Choosing moments to bound the energy of a C₁₂H₁₂ non-Kekulé diradical with one hexagon in the Pariser–Parr–Pople model

The molecule is C₁₂H₁₂, with the SMILES [CH2]C(=C)C=C([CH2])c1ccccc1. Its 12 carbons, numbered in that order, have one π orbital each, and the 12 bonds are 1–2–3, 4–5–6, 7–8–9–10–11–12, 2–4, 5–7 and 7–12. The Hamiltonian is H = −t Σ hᵢⱼ + U Σ nᵢ↑nᵢ↓ + Σ Vᵢⱼ(nᵢ − 1)(nⱼ − 1), where hᵢⱼ = Σσ (c†ᵢσ cⱼσ + h.c.) hops along a bond. Here t = 2.4 eV and U = 8 eV. The geometry is idealized as flat, with bonds of 1.4 Å, regular rings, radial bonds from the rings and 120° angles in the chains; 1–2–4–5, 2–4–5–7 and 4–5–7–8 are trans. The last sum has each pair of atoms once. At r Å apart, Vᵢⱼ is the screened form U/(2√(1 + 0.6117r²)) rounded to 0.01 eV, which at the shortest distances gives 2.70 eV at 1.40 Å, 1.87 eV at 2.42 Å and 1.66 eV at 2.80 Å.

E₀ is the lowest energy of this finite lattice model with 12 π electrons. Which of 10 families of constraints raise a lower bound on it most cheaply?

Bounds are rounded outwards (lower ones down, upper ones up), and in the table of candidates, shares between 1.5% and 2% are rounded down. Unless stated otherwise, gaps and percentages come from the printed numbers.

The Hückel levels are ±5.3666, ±4.4346, ±3.3941, ±2.4000, ±1.8369 and 0 (twice) eV, so 12 free electrons leave an open shell, with two in the two orbitals at 0 eV, at a total of −34.86 eV. With the interaction, the best determinant found, with Sᶻ = 1, gives E₀ ≤ −20.552 eV, and a Lanczos vector of spin 1 over 853,776 determinants gives E₀ ≤ −22.417 eV. Their difference, 1.865 eV, serves as the correlation energy.

A ground state makes the matrix ⟨A†B⟩ positive semidefinite for A, B in any list of operators, and has ⟨A†(Σnᵢ − 12)⟩ = 0, so the least ⟨H⟩ under these conditions is a lower bound. The first list has 1, cᵢσ, nᵢ, nᵢ↑nᵢ↓, cᵢ↑cᵢ↓, the spins Sᵢ and their adjoints. Averaging over spin rotations and particle–hole conjugation leaves 311 unknown moments, and the bound is −34.865 eV, which up to rounding is no better than dropping the interaction. No state has the optimal moments found. They make atom 2 empty, single and double with probabilities p₀ = 0.000, p₁ = 1.000 and p₂ = 0.000, for which Cauchy–Schwarz limits √(⟨h₁₂⟩² + ⟨h₂₃⟩² + ⟨h₂₄⟩²) to √(8p₁)(√p₀ + √p₂) = 0.00, yet they have √(1.226² + 1.226² + 0.957²) = 1.98.

At atom 2 the equations of motion are
  [c₂↑, H] = −2.4c₁↑ − 2.4c₃↑ − 2.4c₄↑ + 8n₂↓c₂↑ + φc₂↑,
  [n₂↓c₂↑, H] = 8n₂↓c₂↑ + φn₂↓c₂↑ − 2.4(n₂↓c₁↑ − S⁻₂c₁↓ + c†₁↓c₂↑c₂↓) − 2.4(n₂↓c₃↑ − S⁻₂c₃↓ + c†₃↓c₂↑c₂↓) − 2.4(n₂↓c₄↑ − S⁻₂c₄↓ + c†₄↓c₂↑c₂↓),
where φ = 2.7(n₁ − 1) + 2.7(n₃ − 1) + 2.7(n₄ − 1) + 1.87(n₅ − 1) + … is the potential of the other atoms.
They suggest some of these 10 candidates, each taken together with adjoints, spin-rotated images and i ↔ j:
- Hubbard operators: nᵢ↓cᵢ↑ on the 12 atoms
- bond hops: c†ᵢσ cⱼσ′ on the 12 bonds
- bond pairs: cᵢσ cⱼσ′ on the 12 bonds
- spin-dressed electrons: Sᶻᵢcⱼ↑ + S⁻ᵢcⱼ↓ on the 12 bonds
- pair-dressed holes: c†ⱼ↓cᵢ↑cᵢ↓ on the 12 bonds
- exchange operators: Sᵢ·Sⱼ on the 12 bonds
- assisted hops: Σσ (nᵢ,−σ − ½)c†ᵢσ cⱼσ on the 12 bonds
- distant charge dressings: nᵢcₖ↑ on the 15 pairs i, k two bonds apart
- distant hops: c†ᵢσ cₖσ′ on the 15 pairs i, k two bonds apart
- two-site density matrices: ρ ⪰ 0 on the 12 bonds

Each round tries every candidate left. The table gives the share of the remaining gap that it closes, and in brackets the moments that it adds. Of those that close at least 2% and a third of the round's largest share, the best per added moment is kept. A row ends when its family is kept. We stop after six rounds. Figures for sets whose bounds aren't printed use unrounded values.

candidate | round 1 | round 2 | round 3 | round 4 | round 5 | round 6
Hubbard operators | 77% (97) | 69% (85)
bond hops | 82% (369) | 76% (369) | 40% (369) | 50% (354)
bond pairs | 42% (132) | 21% (132) | 0% (132) | 0% (117) | 7% (102)
spin-dressed electrons | 0% (249) | 43% (237) | 44% (357)
pair-dressed holes | 42% (222) | 21% (222) | 8% (342) | 4% (576) | 13% (546) | 7% (546)
exchange operators | 0% (186) | 0% (186) | 0% (186) | 0% (186) | <0.1% (288) | 0.1% (288)
assisted hops | 36% (750) | 24% (738) | 9% (738) | 1.6% (738) | 12% (708) | 9% (708)
distant charge dressings | 0% (345) | 5% (345) | 20% (489) | 12% (787) | 9% (787) | 7% (787)
distant hops | 0% (691) | 10% (691) | 1% (661) | 7% (614) | 20% (561) | 24% (523)
two-site density matrices | 28% (12)

round | added | moments | largest block | seconds for the kept set | E₀ ≥ | gap/correlation energy
1 | two-site density matrices | 323 | 13 | 0.3 | −31.346 | 479%
2 | Hubbard operators | 408 | 24 | 0.4 | −25.211 | 150%
3 | spin-dressed electrons | 765 | 48 | 0.6 | −23.985 | 84%
4 | bond hops | 1119 | 48 | 1.5 | −23.202 | 42%
5 | bond pairs | 1221 | 48 | 1.4 | −23.150 | 39%
6 | distant hops | 1744 | 48 | 4.1 | −22.974 | 30%

The spin-dressed electrons work together with the two-site density matrices: they raise the bound by under 0.001 eV in round 1, but by 3.835 eV in round 2. Once the Hubbard operators are in, the gain from bond hops falls from 6.777 eV to 1.119 eV. Leaving one family out of the final set multiplies its gap by 1.02 (two-site density matrices), 1.29 (Hubbard operators), 1.83 (spin-dressed electrons), 2.5 (bond hops), 1.12 (bond pairs) and 1.32 (distant hops).

Here are some uncertified moments of the optima found, beside the trial state's. Spin correlations are left out where the energy needn't fix them yet.

moment | round 1 | round 2 | round 6 | trial state
⟨n₁↑n₁↓⟩ | 0.049 | 0.062 | 0.084 | 0.087
⟨n₂↑n₂↓⟩ | 0.057 | 0.174 | 0.173 | 0.180
⟨n₃↑n₃↓⟩ | 0.049 | 0.066 | 0.085 | 0.088
⟨n₄↑n₄↓⟩ | 0.056 | 0.111 | 0.130 | 0.132
⟨n₅↑n₅↓⟩ | 0.056 | 0.168 | 0.169 | 0.176
⟨n₆↑n₆↓⟩ | 0.056 | 0.082 | 0.100 | 0.110
⟨n₇↑n₇↓⟩ | 0.053 | 0.169 | 0.175 | 0.184
⟨h₁₂⟩ | 1.181 | 1.139 | 1.090 | 1.107
⟨h₂₃⟩ | 1.184 | 1.161 | 1.093 | 1.113
⟨h₂₄⟩ | 1.042 | 0.953 | 0.958 | 0.910
⟨h₄₅⟩ | 1.234 | 1.094 | 1.071 | 1.026
⟨h₅₆⟩ | 1.231 | 1.283 | 1.247 | 1.315
⟨h₅₇⟩ | 0.847 | 0.748 | 0.718 | 0.652
⟨h₇₈⟩ | 1.222 | 1.154 | 1.152 | 1.175
⟨S₁·S₂⟩ | – | – | −0.247 | −0.252
⟨S₂·S₃⟩ | – | – | −0.248 | −0.253
⟨S₂·S₄⟩ | – | – | −0.187 | −0.164
⟨S₄·S₅⟩ | – | – | −0.226 | −0.204
⟨S₅·S₆⟩ | – | – | −0.310 | −0.330
⟨S₅·S₇⟩ | – | – | −0.089 | −0.067

With the multipliers checked in interval arithmetic, the families kept give −22.974 ≤ E₀ ≤ −22.417 eV. For the plain Hubbard model on the same graph, in units of t, here is the bracket with the first list and Hubbard operators, and the share of it that one more family closes.

model | Hubbard, U = 1t | Hubbard, U = 2t | Hubbard, U = 4t
E₀ ≤ | −11.987 | −9.853 | −6.767
E₀ ≥ | −12.274 | −10.476 | −7.913
bond hops | 2% | 5% | 7%
bond pairs | 0% | 0% | 0%
spin-dressed electrons | 67% | 62% | 56%
pair-dressed holes | 11% | 10% | 7%
exchange operators | 0% | 0% | 0%
assisted hops | 0% | 0% | 0%
distant charge dressings | 16% | 10% | 4%
distant hops | 0% | 0% | 0%
two-site density matrices | 0% | 0% | 0%